Casimir bounds for Fe₄Mn₄ as a triple cubane

Sites 1, 2, 7, 8 are Fe³⁺ (s = 5/2); sites 3, 4, 5, 6 are Mn²⁺ (s = 5/2). H = Σ J Sᵢ·Sⱼ over 16 bonds (model values, cm⁻¹):
J = 20 on 1–2, 7–8
J = 4 on 1–3, 1–4, 2–3, 2–4, 5–7, 5–8, 6–7, 6–8
J = 3 on 3–4, 3–5, 3–6, 4–5, 4–6, 5–6
Bound E₀, the lowest of its 1,679,616 energies, by splitting H into solvable pieces.

Bounds are rounded outwards (lower ones down, upper ones up). Gaps, the slack and its shares come from the printed numbers.

If H is a sum of pieces, E₀ is at least the sum of their lowest eigenvalues. S(A) sums the spins on the sites A, so S(A)² = Σ s(s+1) + 2Σ Sᵢ·Sⱼ. Two such spins of sizes a and b, coupled to c (written a ⊗ b → c), have S(A)·S(B) = [c(c+1) − a(a+1) − b(b+1)]/2. Images are under the 32 symmetries generated by (7 8), (5 6), (3 4), (1 2) and (1 7)(2 8)(3 5)(4 6).

Minimizing each bond, E₀ ≥ −2×20×(5/2)×(5/2 + 1) − 8×4×(5/2)×(5/2 + 1) − 6×3×(5/2)×(5/2 + 1) = −787.5. That would need S₃·S(1,2,4,5,6) = −5×8.75 = −43.75, below its minimum −33.75.

A star is a site with some of its neighbours. A linear program shares the couplings among stars:
  1.5 S₃·S(1,2,4,5,6) ≥ −1.5×(5/2)×(25/2 + 1) = −50.625; likewise S₄·S(1,2,3,5,6), S₅·S(3,4,6,7,8) and S₆·S(3,4,5,7,8)
  2.5 S₁·S(2,3,4) ≥ −2.5×(5/2)×(15/2 + 1) = −53.125; likewise S₂·S(1,3,4), S₇·S(5,6,8) and S₈·S(5,6,7)
  15 S₁·S₂ ≥ −15×(5/2)×(5/2 + 1) = −131.25; likewise S₇·S₈
Pairs in several pieces get their full J: 15 + 2×2.5 = 20 on 1–2; 2.5 + 1.5 = 4 on 1–3; 2×1.5 = 3 on 3–4, 3–5 (and pairs equivalent by symmetry). So E₀ ≥ −4×50.625 − 4×53.125 − 2×131.25 = −677.5. No weights do better: ⟨Sᵢ·Sⱼ⟩ = −8.75 on 1–2, 3–4, 5–6, 7–8; −6.25 on 1–3, 1–4, 2–3, 2–4, 3–5, 3–6, 4–5, 4–6, 5–7, 5–8, 6–7, 6–8 obeys all such inequalities at this energy. But it makes S(1,2,3,4)² = 35 + 2×(−2×8.75 − 4×6.25) = −50, below its minimum 0.

Adding triangles and tetrahedra:
  1.5 S(3,4,5,6)² ≥ 0
  2 S(1,2,3)² ≥ 2×(1/2)×(3/2) = 1.5; likewise S(1,2,4)², S(5,7,8)² and S(6,7,8)²
  12 S₁·S₂ ≥ −12×(5/2)×(5/2 + 1) = −105; likewise S₇·S₈
Pairs in several pieces get their full J: 12 + 2×4 = 20 on 1–2 (and pairs equivalent by symmetry). Subtract the squares' s(s+1) terms, 30×8.75 = 262.5. So E₀ ≥ 4×1.5 − 2×105 − 262.5 = −466.5. Bicliques such as S(3,4)·S(1,2,5,6) gain nothing.

S(A)², S(B)² and S(A)·S(B) commute, so mixed pieces are solvable too, bonded or not:
  0.9 S₃·S(1,2,4,5,6) + 0.3 S(1,2,4,5,6)² is least at 5/2 ⊗ 7/2 → 1: 0.9×(−11.25) + 0.3×15.75 = −5.4 [4 images]
  2.5 S(1,2)·S(3,4) + 7.5 S(1,2)² is least at 1 ⊗ 5 → 4: 2.5×(−6) + 7.5×2 = 0 [2 images]
  −1.2 S(1,2)·S(5,6) + 1.9 S(1,2)² is least at 1 ⊗ 5 → 6: −1.2×5 + 1.9×2 = −2.2 [2 images]
Pairs in several pieces get their full J: 15 + 3.8 + 2×0.6 = 20 on 1–2; 2.5 + 0.9 + 0.6 = 4 on 1–3; 2×0.6 − 1.2 = 0 on 1–5; 2×0.9 + 2×0.6 = 3 on 3–4, 3–5 (and pairs equivalent by symmetry). Subtract the squares' s(s+1) terms, 43.6×8.75 = 381.5. So E₀ ≥ −4×5.4 − 2×2.2 − 381.5 = −407.5.

Any state's mean energy bounds E₀ from above. A collinear state with 2, 3, 4, 7 down frustrates 2–3, 2–4, 3–4, 5–6, 5–8, 6–8 and gives −2×125 − 4×25 − 4×18.75 + 2×18.75 + 4×25 = −287.5. In a coupled state Sᵢ acts as gᵢS(A) (projection theorem), with g = 1 at first. Joining A to B adds the energy K times the product S(A)·S(B), where K = Σ J gᵢgⱼ over the bonds between them:
  Align S(3,4) to 5: g = 1/2, inner bonds 3×6.25 = 18.75.
  Align S(5,6) to 5: g = 1/2, inner bonds 3×6.25 = 18.75.
  S₁ with S₂, 5/2 ⊗ 5/2 → 1: product (2 − 8.75 − 8.75)/2 = −7.75, K = 20, energy −155; g scales by 1/2 and 1/2.
  S₇ with S₈, 5/2 ⊗ 5/2 → 1: product (2 − 8.75 − 8.75)/2 = −7.75, K = 20, energy −155; g scales by 1/2 and 1/2.
  S(5,6) with S(7,8), 5 ⊗ 1 → 4: product (20 − 30 − 2)/2 = −6, K = 4×4×(1/2)×(1/2) = 4, energy −24; g scales by (30 − 6)/20 = 6/5 and −1/5.
  S(1,2) with S(5,6,7,8), 1 ⊗ 4 → 5: product (30 − 2 − 20)/2 = 4, K = 0, energy 0; g scales by (2 + 4)/30 = 1/5 and 4/5.
  S(1,2,5,6,7,8) with S(3,4), 5 ⊗ 5 → 0: product (0 − 30 − 30)/2 = −30, K = 4×4×(1/10)×(1/2) + 4×3×(12/25)×(1/2) = 3.68, energy −110.4.
So E₀ ≤ 2×18.75 − 2×155 − 24 − 110.4 = −406.9, with S = 0.

method | certified E₀ | relative gap to −407.149
16 bonds | ≥ −787.50 | 93%
+ 120 stars | ≥ −677.50 | 66%
+ 15 triangles and tetrahedra | ≥ −466.50 | 15%
+ 27 bicliques | ≥ −466.50 | 15%
8 pieces as above | ≥ −407.50 | 0.086%
SDP, ⟨O†O⟩ ≥ 0 for O linear in the spins (6 moments, <0.1 s) | ≥ −430.51 | 5.7%
SDP, O quadratic (53 moments, <0.1 s) | ≥ −410.30 | 0.77%
collinear | ≤ −287.50 | 29%
coupled | ≤ −406.90 | 0.061%
matrix-product state (7 multiplets kept, S = 0, 1 s) | ≤ −407.149 | 0

Uncertified ⟨Sᵢ·Sⱼ⟩, averaged over images, in the matrix-product state (coupled state in brackets): −7.75 (−7.75) on 1–2, −1.49 (−1.50) on 1–3, 6.25 (6.25) on 3–4, −7.24 (−7.20) on 3–5. The last split's slack, −407.149 + 407.5 = 0.351, divides among its pieces by how far their means in that state (from unrounded correlations) exceed their minima:
piece | mean | minimum | share with images
−1.2 S(1,2)·S(5,6) + 1.9 S(1,2)² | −2.1185 | −2.2 | 46%
2.5 S(1,2)·S(3,4) + 7.5 S(1,2)² | 0.073 | 0 | 42%
0.9 S₃·S(1,2,4,5,6) + 0.3 S(1,2,4,5,6)² | −5.3898 | −5.4 | 12%